Rotational levels of ⁷Li²⁰⁵Tl up to J = 80

For the ¹Σ⁺ state of ⁷Li²⁰⁵Tl, let ρ = r/(3.017 Å) > 0 be the scaled bond length and z = 1 − 1/ρ. At rotational quantum number J, in cm⁻¹,

H_J = 0.273(−d²/dρ² + J(J + 1)/ρ²) + V, V = 56700z² − 21000z³ − 52000z⁴ − 61000z⁵ + 530000z⁶.

The constant B = 0.273 belongs to the reduced mass 6.7838 u. V was fitted to CCSD(T)/def2-TZVPP energies from 2.52 to 3.83 Å (rms error 2 cm⁻¹ about its unrounded minimum) and made to keep a single well outside that range; the rounded numbers define H_J.

Bound the lowest eigenvalue E(J) for J ≤ 80, and the rotational constant B₀ = 0.273⟨1/ρ²⟩ of the J = 0 state. All claims are about this model, not about experiment.

Bounds, including the coefficients of linear ones, the range of B₀'s percentage change and any figure marked "at least", are rounded outwards (lower ones down, upper ones up). Gaps and percentages come from the printed numbers.

By Sturm's theorem V ≥ 48190z² for all z < 1. The right side is Kratzer's potential, 48190/ρ² − 96380/ρ + 48190. Its 1/ρ² term joins the centrifugal one, leaving a Coulomb problem at any J. With g = 48190/0.273 = 176520.147 and n = ½ + √(g + (J + ½)²),

E(J) ≥ 48190·(1 − g/n²).

At J = 0, n = 420.643305 and E ≥ 114.5; at J = 80, n = 428.285456 and E ≥ 1814.9. The curve 47900z², also under V and with its own g = 175457.875, gives a lower bound β on the next level when n is raised by 1.

Trial functions ρ^p exp(−bρ) have rational moments. For J = 0 take p = 455.3 and b = 454, so that (910.6 − k)⟨zᵏ⁺¹⟩ = (2.6 − 2k)⟨zᵏ⟩ + k⟨zᵏ⁻¹⟩ and ⟨z⟩ = 0.00286, ⟨z²⟩ = 0.00110127, ⟨z³⟩ = 4.59×10⁻⁶, ⟨z⁴⟩ = 3.623×10⁻⁶, ⟨z⁵⟩ = −1.34×10⁻⁹ and ⟨z⁶⟩ = 2.00×10⁻⁸. The kinetic energy is 0.273·454²/909.6 = 61.8620 and ⟨V⟩ = 62.4419 − 0.0964 − 0.1884 + 0.0001 + 0.0106. The sum ε, rounded up below, is an upper bound, and with the variance σ² Temple's lower bound is ε − σ²/(β − ε).

J | Kratzer's bound | p | b | ε | σ² | β | Temple's bound
0 | 114.5 | 455.3 | 454 | 124.030 | 3.66 | 341.2 | 124.012
20 | 228.5 | 455.2 | 453 | 237.940 | 3.71 | 454.4 | 237.921
40 | 556.5 | 454.9 | 450 | 566.204 | 4.00 | 780.1 | 566.184
60 | 1089.9 | 454.25 | 445 | 1101.257 | 4.33 | 1309.6 | 1101.235
80 | 1814.9 | 453.3 | 438 | 1830.854 | 4.88 | 2029.2 | 1830.828

At J = 80 the gap between the bounds, relative to the rotational energy 1707, is 0.93% with Kratzer's curve (200 ms) and 0.0015% with Temple's (70 ms, given β). Mixing in the powers ρ^(p−2) to ρ^(p+2) gives [1830.846342, 1830.846345], or 1.8×10⁻⁷% (4 ms, given β, p and b), and with ρ^(p−4) to ρ^(p+4) the gap is 5.9×10⁻⁸% (6 ms). Those nine functions give 124.024719 ≤ E(0) ≤ 124.024720, 237.933953 ≤ E(20) ≤ 237.933954, 566.197611 ≤ E(40) ≤ 566.197612, 1101.250446 ≤ E(60) ≤ 1101.250447 and 1830.846344 ≤ E(80) ≤ 1830.846345.

H_J is linear in λ = J(J + 1), so E is a minimum of linear functions and concave in λ. It lies above the chord from λ = 0 to 6480, and below the line given by the J = 0 trial function, whose ⟨1/ρ²⟩ is 908²/(910.6·909.6). For all 81 values of J at once,

124.024 + 0.263398λ ≤ E(J) ≤ 124.03 + 0.271742λ.

At J = 40 (λ = 1640) this reads 555.99672 ≤ E ≤ 569.68688. The chord loses 10 there, against 9.7 for Kratzer's curve.

B₀ is the slope at λ = 0, so it lies between the slopes of the chords on either side. The operator is just as well defined for the unphysical λ = ±¼. Thirteen functions give E ≥ 123.956778209 at λ = −¼, E ≤ 124.024719334 at 0 and E ≥ 124.092660293 at ¼, so 0.27176383 ≤ B₀ ≤ 0.27176450. Zero-point motion thus changes the rotational constant of ⁷Li²⁰⁵Tl by −0.4529% to −0.4525%. Dunham's first-order estimate, with ω = 2√(0.273·56700) and a₁ = −21000/56700 − 2, is B + 3B²(1 + a₁)/ω = 0.27176865, too high by at least 4.1×10⁻⁶.

Concavity also makes the rigid rotor E(0) + B₀λ an upper bound. Its certified excess, beside the usual centrifugal estimate (0.273²/56700)λ², is:

J | excess | estimate
20 | [0.23157, 0.23186] | 0.23186800
40 | [3.5197, 3.5209] | 3.5353
60 | [17.4298, 17.4324] | 17.608
80 | [54.2079, 54.2124] | 55.194

At J = 80 the estimate is too high by at least 0.98.

Gaps and ratios use the printed bounds unless stated. Intermediate decimals and uncertified values are each rounded from full precision.